Is Seidl's plan optimal for three electrons with a softened Coulomb repulsion?

On a continuous line, the unit cells from x = 0 to 9 have constant densities ρ = A 0.15, B 0.25, C 0.4, D 0.45, E 0.5, F 0.45, G 0.4, H 0.25, J 0.15. Pairs at distance d repel with w = 1/√(d² + 9). V is the least mean repulsion of any plan, a joint distribution of the 3 positions with density ρ.

Bounds on V are rounded outwards (lower ones down, upper ones up), and percentages come from the printed numbers. Numbers after “at least” are rounded down, and those after “within” up, as is the constant κ.

With ∫xρ = 13.5 and ∫x²ρ = 74.400, the mean d² of a pair is at most (74.400 − 182.25/3) = 13.65, which would need a fixed centre of mass. As w is falling and convex in d², V ≥ 0.630.

The running totals of ρ are 0.15, 0.4, 0.8, 1.25, 1.75, 2.2, 2.6, 2.85, 3. Seidl's plan puts particles where they reach t, t + 1 and t + 2, for t uniform in (0, 1), moving linearly through
t | positions | repulsion, at the unrounded positions
0 | 0, 3.44, 5.56 | 0.650
0.15 | 1, 3.78, 5.89 | 0.692
0.2 | 1.2, 3.89, 6 | 0.697
0.25 | 1.4, 4, 6.13 | 0.703
0.4 | 2, 4.3, 6.5 | 0.718
0.6 | 2.5, 4.7, 7 | 0.718
0.75 | 2.88, 5, 7.6 | 0.703
0.8 | 3, 5.11, 7.8 | 0.697
0.85 | 3.11, 5.22, 8 | 0.692
1 | 3.44, 5.56, 9 | 0.650
Integrating over t gives V ≤ 0.6972817. The plan would be optimal if w were convex in d, but w is concave below d ≈ 2.12. The tangent at d = 3.82 stays under w down to 0, and using it on that stretch makes w convex and gives V ≥ 0.6827295. The two differ because neighbours come within 2.12.

A plan on cell centres becomes a continuous one, with the same distances, when all particles slide together across their cells. This one gives V ≤ 0.7001:
probability | cells | d | repulsion, rounded
0.05 | ADG | 3, 6, 3 | 0.2357 + 0.1491 + 0.2357 = 0.6205
0.1 | AEG | 4, 6, 2 | 0.2000 + 0.1491 + 0.2774 = 0.6265
0.05 | BEG | 3, 5, 2 | 0.2357 + 0.1715 + 0.2774 = 0.6846
0.2 | BFF | 4, 4, 0 | 0.2000 + 0.2000 + 0.3333 = 0.7333
0.2 | CEG | 2, 4, 2 | 0.2774 + 0.2000 + 0.2774 = 0.7548
0.05 | CEH | 2, 5, 3 | 0.2774 + 0.1715 + 0.2357 = 0.6846
0.1 | CEJ | 2, 6, 4 | 0.2774 + 0.1491 + 0.2000 = 0.6265
0.05 | CFJ | 3, 6, 3 | 0.2357 + 0.1491 + 0.2357 = 0.6205
0.2 | DDH | 0, 4, 4 | 0.3333 + 0.2000 + 0.2000 = 0.7333

For a lower bound, take any plan and round each coordinate up or down at random, independently and without bias, to a mesh of spacing h. That adds a variance of h²/6 on average, so if w″ ≤ κ the repulsion rises by at most κh²/6 for each pair, or κh²/2 in all. Here w″ peaks at d² = 13.5, and κ = 0.0075 suffices. Whatever the plan, each cell's weight goes equally to its ends, giving node occupations m. So for any potential u on the nodes, the rounded plan costs at least the mesh bound, Σmu + min(repulsion − Σu), minimized over all their configurations. For h = 1, with an optimal u rounded:
x = 0, 1, 2, 3, 4, 5, 6, 7, 8, 9: m = 0.075, 0.2, 0.325, 0.425, 0.475, 0.475, 0.425, 0.325, 0.2, 0.075; u = 0, 0.0581, 0.1255, 0.1929, 0.2115, 0.2115, 0.1929, 0.1255, 0.0581, 0
Rounded down, Σmu is 0.46970 and the minimum is 0.22202, with particles at 0, 4 and 6.

Finer meshes, with upper bounds from sliding plans across cells of side h (the best of which stands for V in gap/V), give
h | nodes | mesh bound | κh²/2, rounded up | V ≥ | V ≤ | gap/V | time
1 | 10 | 0.6917 | 0.0038 | 0.6879 | 0.7001 | 1.8% | 0.01 s
1/2 | 19 | 0.69448 | 0.00094 | 0.69354 | 0.69647 | 0.42% | 0.01 s
1/4 | 37 | 0.69497 | 0.00024 | 0.69473 | 0.69545 | 0.10% | 0.03 s
1/8 | 73 | 0.695115 | 0.000059 | 0.695056 | 0.695204 | 0.021% | 0.08 s
1/16 | 145 | 0.695137 | 0.000015 | 0.695122 | 0.695165 | 0.0062% | 0.4 s
1/32 | 289 | 0.6951449 | 0.0000037 | 0.6951412 | 0.6951529 | 0.0017% | 3 s

In the finest mesh plan, particles can coincide, and the centre of mass has variance 0.42, against 0.65 in Seidl's. A particle's mean distance to its nearest neighbour, by its cell, is (uncertified)
cell | A | B | C | D | E | F | G | H | J
Seidl's plan | 3.11 | 2.55 | 2.20 | 2.11 | 2.19 | 2.11 | 2.20 | 2.55 | 3.11
mesh plan | 3.41 | 3.17 | 2.30 | 1.03 | 2.19 | 1.03 | 2.30 | 3.17 | 3.41

The best of these bounds are 0.6951412 ≤ V ≤ 0.6951529, so Seidl's plan is too high by at least 0.30%. Changing the range in w = 1/√(d² + s), and taking the better of the mesh h = 1/16 and the bounds from Seidl's plan:
s | V ≥ | V ≤ | Seidl's plan | which is
1 | 0.9818 | 0.9819 | 0.9819 | optimal, as the tangent at d = 1.28 leaves w unchanged at all its distances
4 | 0.834808 | 0.834846 | 0.834846 | within 0.0046%, but not proved optimal
25 | 0.4990 | 0.4991 | 0.5044 | too high by at least 1.0%
81 | 0.31046 | 0.31048 | 0.31255 | too high by at least 0.66%